Proving the ground-state spin of an octahedron as the repulsion varies

The six sites have one orbital each, and the 12 bonds are 1–2–3–4–5, 1–4, 1–5, 1–6, 2–5, 2–6, 3–5, 3–6 and 4–6. The Hamiltonian is H = −t Σ hᵢⱼ + U Σ nᵢ↑nᵢ↓, where hᵢⱼ = Σσ (c†ᵢσ cⱼσ + h.c.) hops along a bond. Here t = 1, so energies are in units of t.

E(S) is the finite model's lowest energy with seven electrons and total spin S. Which spin is lowest at each point of 6 ≤ U ≤ 16?

Lower bounds are rounded down (after a tiny safety margin that can shift even round values), intervals where the spin is proved are rounded inwards, and those that contain a crossing outwards. Percentages come from the printed intervals.

The one-electron levels are −4, 0 (three times) and 2 (twice), so seven free electrons leave an open shell, with five in the three orbitals at 0. Values on a grid prove nothing in between, but each E is a minimum of functions linear in U, and so is concave. It therefore lies above the chord through any two lower bounds, between their points, and below the straight line ⟨H(U)⟩ of any one trial state, whose slope is that state's number of doubly occupied sites. The lower bounds below come from verified Cholesky factorizations (the numbers of multiplets are 210 for S = 1/2, 84 for S = 3/2 and six for S = 5/2; 0.1 s in all), and the lines from the lowest state at each point, rounded upwards.

U | E(1/2) ≥ | line above E(1/2) | E(3/2) ≥ | line above E(3/2) | E(5/2) ≥ | line above E(5/2)
6 | 1.3810 | −6.0388 + 1.2367U | 1.6141 | −5.0991 + 1.1189U | 1.9999 | −3.9999 + 1.0001U
8 | 3.7543 | −5.4156 + 1.1463U | 3.8073 | −4.8181 + 1.0782U | 3.9999 | −3.9999 + 1.0001U
9 | 4.8859 | −5.1783 + 1.1183U | 4.8786 | −4.7047 + 1.0649U | 4.9999 | −3.9999 + 1.0001U
10 | 5.9932 | −4.9794 + 1.0973U | 5.9380 | −4.6062 + 1.0545U | 5.9999 | −3.9999 + 1.0001U
11.5 | 7.6210 | −4.7372 + 1.0747U | 7.5104 | −4.4817 + 1.0429U | 7.4999 | −3.9999 + 1.0001U
16 | 12.3649 | −4.2637 + 1.0393U | 12.1535 | −4.2233 + 1.0236U | 11.9999 | −3.9999 + 1.0001U

The lines above E(1/2) from U = 6 and 8 meet at U ≈ 6.8938, at a height of 2.4868. The nearest rival chord, under E(3/2), is at 2.5942 there and clears both ends too, so S = 1/2 on that whole interval. Between U = 8 and 9, the chord under E(3/2) minus the line −5.4156 + 1.1463U above E(1/2) goes from 0.0525 to −0.0225, which gives S = 1/2 from 8 up to 8.700. Between U = 9 and 8, the chord under E(1/2) minus the line −4.7047 + 1.0649U above E(3/2) goes from 0.0065 to −0.0602, which gives S = 3/2 from 9 down to 8.91. Between U = 11.5 and 10, the chord under E(3/2) minus the line −3.9999 + 1.0001U above E(5/2) goes from 0.00915 to −0.0631, which gives S = 5/2 from 11.5 down to 11.32. The points were chosen one at a time, each near the middle of a long stretch that was still open. Using every interval's chords and the lines from its two ends, they decide this much:

point added | proved | share of the range left open
6 and 16 | S = 1/2 on (6, 7.27); S = 5/2 on (13.19, 16) | 59%
10 | S = 1/2 on (6, 7.49); S = 3/2 on (9.45, 11.12); S = 5/2 on (11.77, 16) | 26%
8 | S = 1/2 on (6, 8.64); S = 3/2 on (9.17, 11.12); S = 5/2 on (11.77, 16) | 12%
11.5 | S = 1/2 on (6, 8.64); S = 3/2 on (9.17, 11.22); S = 5/2 on (11.32, 16) | 6.3%
9 | S = 1/2 on (6, 8.83); S = 3/2 on (8.91, 11.22); S = 5/2 on (11.32, 16) | 1.8%

The doublet and the quartet cross somewhere in 8.83 ≤ U ≤ 8.91. At U = 9 their lines' slopes are 1.1183 and 1.0649, so raising U favours the quartet. The quartet and the sextet cross somewhere in 11.22 ≤ U ≤ 11.32. At U = 11.5 their lines' slopes are 1.0429 and 1.0001, so raising U favours the sextet.